Spectral gap of a quantum graph with 14 vertices and 16 wires

The wires are AB, AF, BK, CF, DL, FM, GI of length 1; EH, GJ of length 2; AC, AD, BE, CE, DJ, EG, JN of length 4. The Hamiltonian is −d²/dx², with ψ continuous and outgoing slopes that add up to zero at each vertex, so λ₁ = 0. Bound the gap λ₂. How far does it fall when a wire is cut at its midpoint?

Bounds are rounded outwards (lower ones down, upper ones up). Percentages and ratios come from the printed bounds.

Cutting BK, DL, EH, FM, GI or JN disconnects the graph, so rearrangement compares it only with an interval of the same length 39 (Nicaise): λ₂ ≥ π²/1521 ≥ 0.00648.

From above, take ψ linear on each wire, with A = −4, B = −4, C = −4, D = 2, E = −2, F = −4, G = 4, H = −2, I = 4, J = 6, K = −4, L = 2, M = −4, N = 9.

wire | ℓ | ∫ψ′² | ∫ψ | ∫ψ²
AB | 1 | 0 | −4 | 16
AC | 4 | 0 | −16 | 64
AD | 4 | 9 | −4 | 16
AF | 1 | 0 | −4 | 16
BE | 4 | 1 | −12 | 112/3
BK | 1 | 0 | −4 | 16
CE | 4 | 1 | −12 | 112/3
CF | 1 | 0 | −4 | 16
DJ | 4 | 4 | 16 | 208/3
DL | 1 | 0 | 2 | 4
EG | 4 | 9 | 4 | 16
EH | 2 | 0 | −4 | 8
FM | 1 | 0 | −4 | 16
GI | 1 | 0 | 4 | 16
GJ | 2 | 2 | 10 | 152/3
JN | 4 | 9/4 | 30 | 228
all | 39 | 113/4 | −2 | 1880/3

With its mean removed, λ₂ ≤ (113/4)/(1880/3 − (−2)²/39) = 4407/97744 ≤ 0.04509.

On all such functions, ∫ψ′² − 0.042∫ψ² has the diagonal (2.36, 2.166, 1.374, 1.374, 1.054, 2.958, 1.652, 0.472, 0.986, 0.86, 0.986, 0.986, 0.986, 0.194) and the off-diagonals −1.007 for ℓ = 1, −0.514 for ℓ = 2 and −0.278 for ℓ = 4. Of its pivots 2.36, 1.74, 1.33, 1.33, 0.943, 1.28, 1.56, 0.149, 0.261, 0.048, −2.79, 0.434, 0.674, 0.018, one is negative, so these functions' gap exceeds 0.042. The rest of a general ψ vanishes at the vertices, adds its energy without a cross term, and costs at least π²/16. By Cauchy–Schwarz, 1/λ₂ ≤ 1/0.042 + 16/π², so λ₂ ≥ 0.03932. Dividing the wires into equal elements, the same two arguments give:

length | nodes | lower | upper | width/upper | time
1 | 37 | 0.04243 | 0.04262 | 0.45% | 4 ms
1/2 | 76 | 0.042460 | 0.042507 | 0.11% | 4 ms
1/4 | 154 | 0.042466 | 0.042478 | 0.028% | 10 ms
1/8 | 310 | 0.0424679 | 0.0424709 | 0.0071% | 80 ms

On a wire of length ℓ, a solution of energy k² is fixed by its end values, which allows an exact count. The number of levels below k² is Σ⌊kℓ/π⌋ plus the number of negative Gaussian pivots of the vertex matrix with diagonal Σ cot kℓ and off-diagonals −1/sin kℓ.

Here every kℓ is below π, so only the pivots count.

k | pivots, A to N | count
0.20607 | 11.4, 8.40, 6.43, 6.42, 4.51, 6.12, 7.55, 0.681, 1.20, −0.130, 33.1, 1.87, 3.05, 0.00015 | 1
0.20608 | 11.4, 8.40, 6.43, 6.42, 4.51, 6.12, 7.54, 0.681, 1.20, −0.131, 32.9, 1.87, 3.05, −2.1×10⁻⁵ | 2

The count alone gives 0.0424648 ≤ λ₂ ≤ 0.0424690, and its lower bound is 6.6 times the first one. The elements' best lower bound is sharper, so in all 0.0424679 ≤ λ₂ ≤ 0.0424690.

A cut only removes a constraint, so it cannot raise λ₂. The same count is repeated for each wire that lies on a loop.

cut | trial ψ at its vertices | new λ₂ ≥ | new λ₂ ≤ | change of midpoint
AD | −4, 2 | 0.015461 | 0.015462 | −64%
EG | −2, 4 | 0.014773 | 0.014774 | −65%
DJ | 2, 6 | 0.018853 | 0.018854 | −56%
BE | −4, −2 | 0.038433 | 0.038434 | −9.5%
CE | −4, −2 | 0.036125 | 0.036126 | −15%
GJ | 4, 6 | 0.017493 | 0.017495 | −59%
AB | −4, −4 | 0.039604 | 0.039605 | −6.7%
AC | −4, −4 | 0.042243 | 0.042244 | −0.53%
AF | −4, −4 | 0.040531 | 0.040532 | −4.6%
CF | −4, −4 | 0.042324 | 0.042325 | −0.34%

Among these, the largest fall is 65%, for EG.